Weighted clusters for the transverse-field Ising antiferromagnet on a six-coordinated hexagonal net, J = (1, 0.6), h = 1.5

Spins 1/2 with Pauli matrices X, Y, Z sit on an infinite six-coordinated hexagonal net. Its 3D cell has three sites (A1 to A3), and A2(0,−1,0) is A2 shifted by (0,−1,0) cells. Each cell's nine bonds form two symmetry classes:
class 1, J₁ = 1: A1–A2, A1–A2(0,−1,0), A1–A3, A1–A3(−1,−1,0), A2–A3(0,0,−1), A2–A3(−1,0,−1) (making a connected net)
class 2, J₂ = 0.6: A1–A1(1,1,0), A2–A2(0,1,0), A3–A3(1,0,0) (making chains)
H = Σ J ZᵢZⱼ − h Σ Xᵢ counts each bond once, with h = 1.5. Bound the ground-state energy per site, e.

Bounds are rounded outwards (lower ones down, upper ones up), and a tiny safety margin can shift even round values. Unless stated otherwise, gaps and percentages come from the printed numbers.

Let z₁, z₂ be the means of ⟨ZZ⟩ over each class and x that of ⟨X⟩ over the sites. Then e = 2z₁ + 0.6 z₂ − 1.5 x. A site's X term anticommutes with its half of its bonds, of norm 2.6. Their squares add, so e ≥ −√(1.5² + 2.6²) ≥ −3.0017.

Any state bounds e from above. These repeat a unit along the given cell vectors, perhaps with commuting or disjoint gates on top, so that interval arithmetic can evaluate them on the infinite lattice.
optimized unit | repeated by | e ≤
six unentangled spins | (1,0,0) (0,1,0) (0,0,2) | −1.8017
six spins with 18 commuting gates exp(−iθSᶻSᶻ), one a bond, in local axes | (1,0,0) (0,1,0) (0,0,2) | −1.8295
one 12-site cluster | (1,2,0) (1,0,0) (0,0,2) | −1.8150
one 12-site cluster joined by three 4-site gates | (1,2,0) (1,0,0) (0,0,2) | −1.8291

For Anderson's cluster bound, spread one cell's total couplings, 6 for z₁, 1.8 for z₂ and −4.5 for x, over the matching terms in a cluster, to make an operator W. Averaged over its symmetry copies, ⟨W⟩ = 3e in the ground state, so e ≥ λ/3 for its lowest eigenvalue λ. The weights can be tuned, and other terms added with weights that cancel over equivalent places, since neither changes that average. These are five of 46 clusters tried with tuned weights, each the best trade-off of bound and simplicity in its size range, except V, picked as a weaker contrast:
I, a class-1 bond with three of its nine neighbours: A1, A2, A2(0,−1,0), A1(1,1,0), A3
II, A1 with its six neighbours: A1, A3, A3(−1,−1,0), A1(1,1,0), A1(−1,−1,0), A2, A2(0,−1,0)
III, a class-1 bond with seven of its nine neighbours: A1, A2, A2(0,−1,0), A1(1,1,0), A3, A3(0,0,−1), A3(−1,0,−1), A1(0,1,0), A2(0,1,0)
IV, a triangle with eight of its twelve neighbours: A1, A2, A2(0,−1,0), A3(0,0,−1), A3(−1,−1,−1), A3(−1,0,−1), A3(0,−1,−1), A1(0,1,0), A1(0,−1,0), A2(0,1,0), A2(0,−2,0)
V, a class-2 bond with seven of its nine neighbours and two further sites: A1, A1(1,1,0), A3, A2, A2(1,0,0), A2(0,−1,0), A2(1,1,0), A3(1,1,0), A3(−1,−1,0), A1(1,0,0), A1(0,1,0)

The table has certified lower bounds on e, with the number of free weights in brackets. The gap is from a row's best bound to the best trial state's energy, relative to that energy's magnitude, 1.8295.
cluster | sites | bonds by class | equal weights | tuned weights | added pair terms | added three-site terms | gap | seconds
I | 5 | 4+2 | −2.0810 | −1.9560 (8) | −1.9344 (16) | −1.9338 (25) | 5.7% | 0.1
II | 7 | 6+3 | −2.0694 | −1.9250 (6) | −1.9020 (12) | −1.9016 (19) | 3.9% | 0.3
III | 9 | 8+4 | −2.0614 | −1.9164 (18) | −1.8886 (74) | not run | 3.2% | 4
IV | 11 | 10+5 | −2.0533 | −1.9107 (11) | −1.8963 (41) | not run | 3.7% | 9
V | 11 | 10+3 | −2.1494 | −1.9323 (10) | −1.8968 (50) | not run | 3.7% | 12
On III, tuned weights close 63% of the gap from −2.0614 and added pair terms 12%. The 9 sites of III beat the 11 of V by 0.0082.

Number the sites of IV from 1 to 11. Each row's terms share its weight evenly.
for | terms | equal weight | mean in a ground state of that W | tuned weight
z₁ | 1–2, 1–3 | 1.2 | −0.547 | 1.91
z₁ | 2–4, 3–5 | 1.2 | −0.495 | 1.16
z₁ | 2–6, 3–7 | 1.2 | −0.495 | 1.16
z₁ | 2–8, 3–9 | 1.2 | −0.551 | 1.16
z₁ | 8–10, 9–11 | 1.2 | −0.411 | 0.61
z₂ | 2–3 | 0.36 | 0.227 | 0.72
z₂ | 2–10, 3–11 | 0.72 | 0.120 | 0.55
z₂ | 4–6, 5–7 | 0.72 | 0.141 | 0.53
x | 1 | −9/22 | 0.648 | −0.69
x | 2, 3 | −9/11 | 0.557 | −3.04
x | 4, 5 | −9/11 | 0.849 | −0.01
x | 6, 7 | −9/11 | 0.849 | −0.01
x | 8, 9 | −9/11 | 0.712 | −0.75
x | 10, 11 | −9/11 | 0.899 | 0
Equal weights let x be 0.557 on site 2 but 0.899 on the equivalent site 10. Tuning gives these two terms the weights −1.5 and 0, and both means become 0.783 in a mixture of the tuned W's lowest states. With these rounded weights, interval Cholesky factorization proves W ≥ −5.7325, so e ≥ −1.9109. The table's −1.9107 comes from a separate certificate, with the weights tuned to seven decimals.

That optimum still tells apart operators that the lattice makes equivalent. Added terms equalize the sets (a) and (b) in turn, each the best of up to four tried, using six of the 30 further free weights.
set | added terms | mean just before its turn | weight
(a) | Y₁Y₂, Y₁Y₃ | 0.218 | 0.09
(a) | Y₂Y₄, Y₃Y₅ | 0.237 | 0.26
(a) | Y₂Y₆, Y₃Y₇ | 0.237 | 0.25
(a) | Y₂Y₈, Y₃Y₉ | 0.175 | −0.69
(a) | Y₈Y₁₀, Y₉Y₁₁ | 0.379 | 0.09
(b) | Y₂Y₃ | 0.089 | 0.09
(b) | Y₂Y₁₀, Y₃Y₁₁ | 0.061 | −0.14
(b) | Y₅Y₇, Y₄Y₆ | 0.291 | 0.05
The 14 earlier weights are now 2.07, 1.79, 1.8, 0.14, 0.2, 0.79, 0.1, 0.91, −0.76, −3.23, −0.13, −0.13, −0.2, −0.05. With this rounding, W ≥ −5.6945, so e ≥ −1.8982, a gain of 0.0127. With unrounded weights, the two steps bring 84% and 16% of the gain. The table's −1.8963 comes from a separate certificate, with all 41 free weights tuned to seven decimals.

The best lower bound is the table's entry for III with added pair terms, whose certificate isn't printed. So −1.8886 ≤ e ≤ −1.8295, which is 0.0278 to 0.0869 below the unentangled state's −1.8017. Diagonalizing 15 sites with periods (1,2,0) (1,0,1) (1,−1,−1) gives an uncertified −1.8247, which the upper bound rules out for the infinite lattice.
uncertified mean | optimum of cluster III | best trial state | difference × coefficient in e
z₁ | −0.3472 | −0.6255 | −0.5566
z₂ | −0.0339 | 0.5759 | 0.3659
x | 0.7825 | 0.6161 | 0.2496
The last column adds up to 0.0589, which differs from cluster III's gap of 0.0591 owing to rounding.

Retuning cluster IV, without added terms, at other values of h gives these bounds, beside its uncertified means:
h | e ≥ | z₁ | z₂ | x
0 | −1.4001 | −1.00 | 1.00 | 0.00
0.5 | −1.4453 | −0.97 | 0.97 | 0.18
1 | −1.5927 | −0.80 | 0.75 | 0.43
2 | −2.3252 | −0.27 | −0.11 | 0.86
2.5 | −2.7667 | −0.22 | −0.11 | 0.90
3.5 | −3.6922 | −0.17 | −0.09 | 0.94
Used as a trial state at another h, the original ground state has energy e + (−x)(h − 1.5), which can't be below that row's bound. Since e ≤ −1.8295, h = 3.5 gives x ≤ (−3.6922 + 1.8295)/(−2) ≤ 0.932 and h = 1 gives x ≥ (−1.5927 + 1.8295)/0.5 ≥ 0.473.